Lehmann's and Ritz's bounds from two functions for a Hulthén potential with exponential terms

A particle in three dimensions has H = −∇² + V with V = −6/(e^r − 1) + e^(−r) (ħ²/2m = 1). E₀ < E₁ < … are its levels among s states. Enclose E₀ and E₁ with 2 × 2 matrices.

Bounds, including those on roots, are rounded outwards (lower ones down, upper ones up). Percentage gaps come from the rounded numbers as printed.

On u = rψ, with u(0) = 0, H acts as −u″ + Vu. Put z = 1 − e^(−r) ∈ (0, 1), so that z′ = 1 − z and V = −6/z + 7 − z.

Let E₂ mean the edge of the continuum if there is no third level. The Hulthén potential V₀ = −9/z has levels eₙ = −(9 + (n + 1)²)²/(2n + 2)² while (n + 1)² < 9, and a continuum from −9. Since
  z(V − V₀ − 9) = 3 − 2z − z² = (1 − z)(3 + z) ≥ 0
min–max gives E₂ ≥ −9 + 9 = 0.

Put K = H, and take χ₁ = φ = z e^(−r/2) and χ₂ = zφ. Then Kχ₁ = (−4/z + 19/4 − z)φ and Kχ₂ = (−2/z + 2 + 3z/4 − z²)φ. Averaging over the normalized φ², ⟨zⁿ⁺¹⟩/⟨zⁿ⟩ = (n + 3)/(n + 4), so ⟨1/z²⟩ = 3, ⟨1/z⟩ = 3/2, ⟨z⟩ = 3/4, ⟨z²⟩ = 3/5, ⟨z³⟩ = 1/2 and ⟨z⁴⟩ = 3/7. Then
  A₁₁ = (χ₁, Kχ₁) = ⟨−4/z + 19/4 − z⟩ = −6 + 19/4 − 3/4 = −2
  A₁₂ = (χ₁, Kχ₂) = ⟨−2/z + 2 + 3z/4 − z²⟩ = −3 + 2 + 9/16 − 3/5 = −83/80
  A₂₂ = (χ₂, Kχ₂) = ⟨−2 + 2z + 3z²/4 − z³⟩ = −2 + 3/2 + 9/20 − 1/2 = −11/20
  B₁₁ = (Kχ₁, Kχ₁) = ⟨16/z² − 38/z + 489/16 − 19z/2 + z²⟩ = 48 − 57 + 489/16 − 57/8 + 3/5 = 1203/80
  B₁₂ = (Kχ₁, Kχ₂) = ⟨8/z² − 35/(2z) + 17/2 + 89z/16 − 11z²/2 + z³⟩ = 24 − 105/4 + 17/2 + 267/64 − 33/10 + 1/2 = 2439/320
  B₂₂ = (Kχ₂, Kχ₂) = ⟨4/z² − 8/z + 1 + 7z − 55z²/16 − 3z³/2 + z⁴⟩ = 12 − 12 + 1 + 21/4 − 33/16 − 3/4 + 3/7 = 433/112
and the overlaps are S = [[1, 3/4], [3/4, 3/5]]. A is negative definite, with determinant 151/6400.

Write E = −s. Ritz's det(A + sS) = 0 is 240s² − 1240s + 151 = 0, with roots of at least 5.041 and 0.124. Lehmann's det(B + sA) = 0 is 16912s² − 134312s + 30873 = 0, with roots of at most 7.705 and 0.237. The latter is Ritz's method for 1/K on the vectors Kχ, and gives lower bounds on E₀ and E₁, since K has no third negative level.

So −7.705 ≤ E₀ ≤ −5.041 and −0.237 ≤ E₁ ≤ −0.124, gaps of 49% and 2.1% of the numerical spacing. The uncertified numerical values are −5.6277 and −0.1380.